Electrons at fillings 1/7, 1/3 and 1/2 of graphene's N = 3 Landau level, between two metal gates

Spin-polarized electrons on the infinite plane are confined to graphene's N = 3 Landau level, with ν particles per flux quantum. Lengths are in magnetic lengths ℓ, and energies in e²/ℓ. Metal planes lie at distance 5 on both sides. The pair potential is v(r) = Σⱼ (−1)ʲ/√(r² + 100j²), summed over all integers j, with transform v̂(k) = 2π tanh(5k)/k. The level's form factor is F = 1 − (5/4)x + (1/4)x² − (1/96)x³, with x = k². We bound ε, the least interaction energy per particle less the uniform mean field, in this projected model.

Bounds are rounded outwards: lower ones and their terms down, and upper ones (the trial states' energies) up. Gaps and percentages come from the printed numbers.

The guiding centres Rⱼ have a structure factor s = ⟨|Σⱼ exp(ik·Rⱼ)|²⟩/N ≥ 0, averaged over angles and without the mean density's peak. Write x = k² and [f] = ∫s f exp(−x/2) dx. A particle has on average aₘ = 2ν − 2(−1)ᵐ + [Lₘ] ≥ 0 partners of relative angular momentum m, with Laguerre's Lₘ(x). The statistics make aₘ = 0 for even m. With U = (1 − (5/4)x + (1/4)x² − (1/96)x³)² v̂/(4π), ε = ε₀ + [U]/2, where ε₀ = −½∫U exp(−x/2) dx = −0.25058, rounded down. Since s ≥ 0, any W ≤ U has [W] ≤ [U]. A certificate is a W whose moment the constraints bound from below. Interval arithmetic proves each inequality for all x > 0.

Those are the pair constraints. For three-fermion operators O, ⟨O†O + OO†⟩ ≥ 0 gives matrix conditions on the same unknowns. T2 is for a pair with odd m and a hole with angular momentum j about it, up to some m + j. Its diagonal is aₘ/4 + [ψ] ≥ 1, where ψ = 2(i!/(i + l)!) xˡ Lᵢ⁽ˡ⁾(x)² exp(−x/2), i = min(m, j) and l = |m − j|. T1 is for three particles, up to some total angular momentum, and starts with 3a₁ + a₃ ≥ 16 − 16/(3ν).

ν = 1/7.
W = 0.0745L₀ + 0.0275L₂ + 0.0206L₃ + 0.0398L₄ + 0.0379L₅ + 0.0207L₆ + 0.005L₇ = 0.226 − 0.6247x + 1.1226x²/2 − 1.1478x³/6 + 0.7148x⁴/24 − 0.2671x⁵/120 + 0.0557x⁶/720 − 0.005x⁷/5040 ≤ U

x | 0.5 | 1.1 | 2 | 4.1 | 7 | 9.8 | 15
U | 0.1343 | 0.0036 | 0.1203 | 0.1013 | 0.1624 | 1.396 | 1.443
W | 0.0319 | 0.0035 | 0.1015 | 0.1010 | 0.1256 | 1.393 | 0.7376

So [W] = 0.198 − 0.452ν + 0.0206a₃ + 0.0379a₅ + 0.005a₇, and ε ≥ −0.25058 + 0.06671 = −0.18387.

ν = 1/3. Use T2 for m = 3 and j = 2, with ψ = (2/3)x(3 − 3x + (1/2)x²)² exp(−x/2). The optimum with pair constraints alone violates it, with a₃/4 + [ψ] = 0.846.
W = 0.05189L₀ + 0.01763L₂ + 0.0181375L₃ + 0.03038L₄ + 0.02493L₅ + 0.01223L₆ + 0.00123L₇ + 0.02615ψ = 0.1564275 − 0.4178325x + 0.7129025x²/2 − 0.6766075x³/6 + 0.38153x⁴/24 − 0.12414x⁵/120 + 0.02084x⁶/720 − 0.00123x⁷/5040 + 0.02615ψ ≤ U

x | 0.5 | 1 | 2 | 5 | 8.8 | 15
U | 0.1343 | 0.0001 | 0.1203 | 0.0204 | 0.8619 | 1.443
W | 0.0414 | −0.0002 | 0.0803 | 0.0204 | 0.8617 | 1.432

So [W] = 0.161815 − 0.312855ν + 0.0116a₃ + 0.02493a₅ + 0.00123a₇ + 0.02615(a₃/4 + [ψ] − 1), and ε ≥ −0.25058 + 0.02876 = −0.22182.

ν = 1/2. Use T2 for m = 5 and j = 1, with ψ = (1/60)x⁴(5 − x)² exp(−x/2). The optimum with pair constraints alone violates it, with a₅/4 + [ψ] = 0.637.
W = 0.0043L₀ + 0.0014L₂ + 0.0072L₄ + 0.0088L₅ + 0.0049L₆ + 0.0001L₇ + 0.0352ψ = 0.0267 − 0.1057x + 0.2082x²/2 − 0.2183x³/6 + 0.1282x⁴/24 − 0.0403x⁵/120 + 0.0056x⁶/720 − 0.0001x⁷/5040 + 0.0352ψ ≤ U

x | 0.5 | 1 | 2 | 4 | 7.4 | 10 | 16.3
U | 0.1343 | 0.0001 | 0.1203 | 0.1111 | 0.2731 | 1.503 | 0.4640
W | −0.0038 | −0.0006 | 0.0469 | 0.0164 | 0.2709 | 1.397 | 0.3839

So [W] = 0.053 − 0.0534ν + 0.0001a₇ + 0.0352(a₅/4 + [ψ] − 1), and ε ≥ −0.25058 + 0.01315 = −0.23743.

Upper bounds come from Hartree–Fock states. Uniform occupation gives νε₀, and each density wave adds its direct energy less its exchange. Laughlin's 1/p state has aₘ = 0 for m < p, so its energy is at most the largest that the constraints then allow. Each crystal starts as named and is iterated towards self-consistency, which changes its pattern where marked.

State | ν = 1/7 | ν = 1/3 | ν = 1/2
uniform occupation | −0.0357 | −0.0835 | −0.1252
stripes | −0.1349 (period 6.6) | −0.1827 (period 6.6) | −0.2040 (period 6.7)
triangular Wigner crystal | −0.1628 | −0.1496 | −0.1813
triangular crystal of 2-particle bubbles | −0.1312 | −0.1833 | −0.1821
triangular crystal of 3-particle bubbles | −0.1521 (relaxed to another pattern) | −0.1911 | −0.1979
Laughlin fluid | 0.0256 (1/7) | −0.0152 (1/3) | –
triangular crystal of 4-particle bubbles | – | −0.1724 | −0.2009
triangular crystal of 5-particle bubbles | – | −0.1436 | −0.1962
domains of Laughlin's 1/3 and 2/3 | – | – | 0.0453

Optimized lower bounds follow, first from the pair constraints up to a given m, and last with one group of them left out.

Constraints | ν = 1/7 | ν = 1/3 | ν = 1/2 | Time
s ≥ 0 alone | −0.2506 | −0.2506 | −0.2506 | –
m ≤ 1 | −0.2506 | −0.2506 | −0.2506 | 0.06 s
m ≤ 3 | −0.2506 | −0.2506 | −0.2506 | 0.08 s
m ≤ 5 | −0.2269 | −0.2411 | −0.2485 | 0.04 s
m ≤ 7 | −0.1837 | −0.2236 | −0.2424 | 0.05 s
m ≤ 11 | −0.1781 | −0.2235 | −0.2408 | 0.07 s
m ≤ 15 | −0.1781 | −0.2234 | −0.2408 | 0.08 s
m ≤ 19 | −0.1779 | −0.2234 | −0.2408 | 0.08 s
pairs and T1 to 15 | −0.1779 | −0.2234 | −0.2247 | 0.2 s
pairs and T2 to 4 | −0.1779 | −0.2205 | −0.2399 | 0.1 s
pairs and T2 to 10 | −0.1779 | −0.2140 | −0.2266 | 0.3 s
pairs and T1 to 15 and T2 to 16 | −0.1775 | −0.2134 | −0.2227 | 1.1 s
m ≤ 19 without the statistics' zeros | −0.1780 | −0.2234 | −0.2416 | –
m ≤ 19 without aₘ ≥ 0 | −0.2488 | −0.2492 | −0.2496 | –

With gaps relative to the best trial state's gain over uniform occupation:
At ν = 1/7, −0.1775 ≤ ε ≤ −0.1628 (12%); T1 and T2 close 2.6% of the gap that pairs leave.
At ν = 1/3, −0.2134 ≤ ε ≤ −0.1911 (21%); T1 and T2 close 31% of the gap that pairs leave.
At ν = 1/2, −0.2227 ≤ ε ≤ −0.2040 (24%); T1 and T2 close 49% of the gap that pairs leave.

The first amplitudes at the relaxations' optima are uncertified, and 0 means under 0.0005.

m | 1 | 3 | 5 | 7
pseudopotential Vₘ | 0.223 | 0.189 | 0.166 | 0.102
ν = 1/7: aₘ with pair constraints | 0 | 0 | 0 | 0
with T1 and T2 | 0 | 0 | 0 | 0
in the best trial state | 0.0005 | 0.01 | 0.10 | 0.39
ν = 1/3: aₘ with pair constraints | 1.61 | 0 | 0 | 0
with T1 and T2 | 1.37 | 0.33 | 0 | 1.67
in the best trial state | 1.51 | 0.60 | 0.45 | 0.94
ν = 1/2: aₘ with pair constraints | 2.26 | 1.12 | 0 | 3.30
with T1 and T2 | 1.96 | 1.28 | 0.90 | 2.83
in the best trial state | 2.10 | 1.34 | 1.45 | 1.77